Quantum energy of a crystal with the half-Heusler structure at T = 1/4

An infinite crystal has lattice vectors (0, 2, 2), (2, 0, 2) and (2, 2, 0), with A of mass 1 at (0, 0, 0), B of mass 2 at (1, 1, 1) and C of mass 8 at (2, 2, 2). Each pair along a unit vector n has energy ½κ(n·(u − u′))² in its displacements, with κ = 3 at distance √3 and κ = 1 at distance 2. With ħ and Boltzmann's constant 1, bound W, the excess of the quantum over the classical mean energy per mode.

Bounds are rounded outwards (lower ones down, upper ones up), and the gaps between them come from the printed numbers.

W is the mean of g = T(y coth y − 1), y = 2√x, over the eigenvalues x = ω² of D, the matrix of force constants with each row divided by the mass of its site. As a sum of 2Tx/(x + ν²) over Matsubara frequencies ν, g(x) has derivatives of alternating sign. Since (a − b)² ≤ 2a² + 2b² for each spring, x is at most twice the highest ω² of one atom with the rest clamped, so x ≤ 12.

Site A has four springs of 3 to mass 2 and six springs of 1 to mass 8, so its own block of D has eigenvalues 6, 6, 6 and it adds to tr D² 3×6² + 4×9/2 + 6×1/8 = 507/4.
Site B has four springs of 3 to mass 8 and four springs of 3 to mass 1, so its own block of D has eigenvalues 4, 4, 4 and it adds to tr D² 3×4² + 4×9/16 + 4×9/2 = 273/4.
Site C has four springs of 3 to mass 2 and six springs of 1 to mass 1, so its own block of D has eigenvalues 3/4, 3/4, 3/4 and it adds to tr D² 3×(3/4)² + 4×9/16 + 6×1/8 = 75/16.

For k = 0, 1, …, the moments mₖ = ⟨xᵏ⟩ begin 1, 43/12, 355/16, 30571/192, 925289/768, 28652023/3072, 299141687/4096. The means of (12 − x)xᵏ begin 101/12, 333/16, 20549/192, 542119/768, 15761849/3072, 159290681/4096.

A Gauss, Radau or Lobatto rule replaces the spectrum by a few weighted nodes with the same moments up to order K, fixing none, one or both ends of x's range as nodes. The others are the roots of a polynomial that is orthogonal under the weight which vanishes at those ends. The rule integrates a Hermite interpolant of g, whose remainder has one sign, so rules with a node at 0 give lower bounds and the others upper bounds.
K = 1: Lobatto gives (101/144) g(0) + (43/144) g(12), so W ≥ 0.442.
   Gauss gives g(43/12), so W ≤ 0.698.
K = 2: Radau gives 0.4213 g(0) + 0.5787 g(1065/172), so W ≥ 0.575.
   Radau gives 0.8834 g(999/404) + 0.1166 g(12) ≈ 0.4763 + 0.1728, so W ≤ 0.650.
K = 3: Lobatto gives 0.3641 g(0) + 0.5902 g(5.142) + 0.04570 g(12) ≈ 0 + 0.5218 + 0.0677, so W ≥ 0.589.
   Gauss, from the roots of 2692x² − 22959x + 22541, gives 0.6087 g(1.132) + 0.3913 g(7.397) ≈ 0.1810 + 0.4343, so W ≤ 0.616.
K = 4: Radau, from the roots of 360656x² − 3614656x + 6355843, gives 0.2211 g(0) + 0.4479 g(2.275) + 0.3310 g(7.748) ≈ 0 + 0.2274 + 0.3779, so W ≥ 0.6053.
   Radau, from the roots of 2154896x² − 17112784x + 14914435, gives 0.5751 g(0.9966) + 0.4132 g(6.945) + 0.01172 g(12) ≈ 0.1541 + 0.4412 + 0.0174, so W ≤ 0.6127.
K = 5: Lobatto, from the roots of x² − 9.6511x + 15.713, gives 0.20374 g(0) + 0.44733 g(2.074) + 0.34628 g(7.577) + 0.0026511 g(12) ≈ 0 + 0.2123 + 0.3900 + 0.0039, so W ≥ 0.6062.
   Gauss, from the roots of 67458272x³ − 795504972x² + 2207200591x − 999841975, gives 0.4091 g(0.5610) + 0.28754 g(3.353) + 0.30331 g(7.8782) ≈ 0.0671 + 0.1917 + 0.3499, so W ≤ 0.6087.

Gaps are relative to the last row's midpoint, W ≈ 0.608, and some odd K are skipped.
K | W ≥ | W ≤ | gap/W
6 | 0.60757 | 0.60837 | 0.13%
7 | 0.60776 | 0.60809 | 0.054%
8 | 0.608008 | 0.608071 | 0.010%
10 | 0.6080381 | 0.6080442 | 0.0010%
12 | 0.60803981 | 0.60804067 | 0.00014%
These rules and 12 exact moments took 1 s. The Wigner–Kirkwood series begins 43/36 − 71/36 + 30571/5670 − 925289/56700 ≈ −11.71, with growing terms. At K = 8, knowing only x ≤ 24 gives W ≤ 0.608080, and having no ceiling W ≤ 0.608088, which multiply the gap by 1.1 and 1.3.

Taking diagonal elements on A alone, with moments 1, 6, 169/4, 5051/16, 154795/64, 4803823/256, …, bounds its kinetic energy per coordinate: 0.59436322 ≤ ⟨p²/2m⟩ ≤ 0.59436334, where classically it is 1/8.